The ground-state spin of spins 2 on a 6-site fragment of the face-centred cubic lattice

All 6 sites have spin s = 2. H = Σ J Sᵢ·Sⱼ over 9 bonds:
J = 1 on 1–2, 1–4, 1–5, 2–4, 2–5, 3–4, 3–6, 4–5, 4–6
Without diagonalizing, which total spin from 0 to 12 has the least energy E(S)? M is the total Sᶻ.

Bounds are rounded outwards (lower ones down, upper ones up). Differences and the percentage come from the printed bounds.

Lieb–Mattis fails on the loop 1–2–4–1, with its 3 antiferromagnetic bonds. A best collinear state turns 2, 4 down and frustrates 1–5, 2–4, 3–6, for an energy −36 + 2×12 = −12 and |M| = 4. Others tie with it at |M| = 0.

S(A) sums the spins on the sites A, and a ⊗ b → c gives the sizes of two spins and of their sum. In a coupled state Sᵢ acts as gᵢS(A) (projection theorem), with g = 1 at first. Joining A to B adds the energy K times the product S(A)·S(B), where K = Σ J gᵢgⱼ over the bonds between them:
  S₁ with S₂, 2 ⊗ 2 → 1: product (2 − 6 − 6)/2 = −5, K = 1, energy −5; g scales by 1/2 and 1/2.
  S₃ with S₆, 2 ⊗ 2 → 1: product (2 − 6 − 6)/2 = −5, K = 1, energy −5; g scales by 1/2 and 1/2.
  S(3,6) with S₄, 1 ⊗ 2 → 1: product (2 − 2 − 6)/2 = −3, K = 2×1×(1/2) = 1, energy −3; g scales by (2 − 3)/2 = −1/2 and 3/2.
  S(1,2) with S(3,4,6), 1 ⊗ 1 → 2: product (6 − 2 − 2)/2 = 1, K = 2×1×(1/2)×(3/2) = 1.5, energy 1.5; g scales by 1/2 and 1/2.
  S(1,2,3,4,6) with S₅, 2 ⊗ 2 → 0: product (0 − 6 − 6)/2 = −6, K = 2×1×(1/4) + 1×(3/4) = 1.25, energy −7.5.
So min E ≤ −2×5 − 3 + 1.5 − 7.5 = −19, with S = 0. DMRG finds nothing lower, which leaves E(0) ≤ −19. Any sector with a lower bound above that is out.

Split H − 2M into solvable pieces, whose minima add up to a lower bound. M′ is a piece's own M:
  0.5 S(3,4,6)² − 2M′ is least at spin 1: 0.5×2 − 2×1 = −1
  0.5 S(1,2,4,5)² − 2M′ is least at spin 1: 0.5×2 − 2×1 = −1
The pieces' fields total 2 on 1, 2, 3, 5, 6; 2×2 = 4 on 4. The field in excess on single spins costs at most 2×2 = 4. Subtract the squares' s(s+1) terms, 21. The sum is −1 − 1 − 4 − 21 = −27, so at M = S, E(S) ≥ −27 + 2S. That reaches −19 at S = 4, and excludes S ≥ 5.

A moment bound minimizes ⟨H⟩ requiring only ⟨O†O⟩ ≥ 0 for spin polynomials O of a given degree (at degree 3, scalars and vectors on connected sites), and that S² acts as S(S+1) in the moments used. Optimality adds two facts about a sector's lowest state: ⟨[H, Sᵢ·Sⱼ×Sₖ]⟩ = 0, and ⟨[O, [H, O]]⟩ ≥ 0 for O = Σ c Sᵢ·Sⱼ. Certified bounds on E(S) (costs are for S = 0), with a dash where one wasn't run:
S | multiplets | degree 1 (5 moments, <0.1 s) ≥ | degree 2 (30, <0.1 s) ≥ | + optimality (30, <0.1 s) ≥ | + degree 3 (93, 0.7 s) ≥ | trial ≤
0 | 65 | −19.501 | −19.001 | −19.001 | −19.001 | −19.000
1 | 180 | −20.733 | −19.273 | −19.273 | −19.251 | −18.999
2 | 260 | −21.001 | −19.030 | −19.030 | −19.001 | −18.999
3 | 295 | −20.743 | −18.284 | – | – | –
4 | 285 | −19.978 | −17.035 | – | – | –
The spins not listed are already excluded.

Degree 1 removes none; degree 2 removes S = 3 and 4; optimality removes none; degree 3 removes none. E(0) is enclosed to 0.001 (0.0053% of 19). The bounds don't decide among S = 0, 1 and 2. The trial energy for S = 1 is within 0.001 of that for 0, and E(1) is enclosed to 0.252.

Uncertified, symmetrized ⟨Sᵢ·Sⱼ⟩ at S = 0 in the last relaxation (trial state in brackets), for one bond of each symmetry class: −2.67 (−2.67) on 1–2, −1.00 (−1.00) on 1–4, −1.50 (−1.50) on 3–4, −5.00 (−5.00) on 3–6.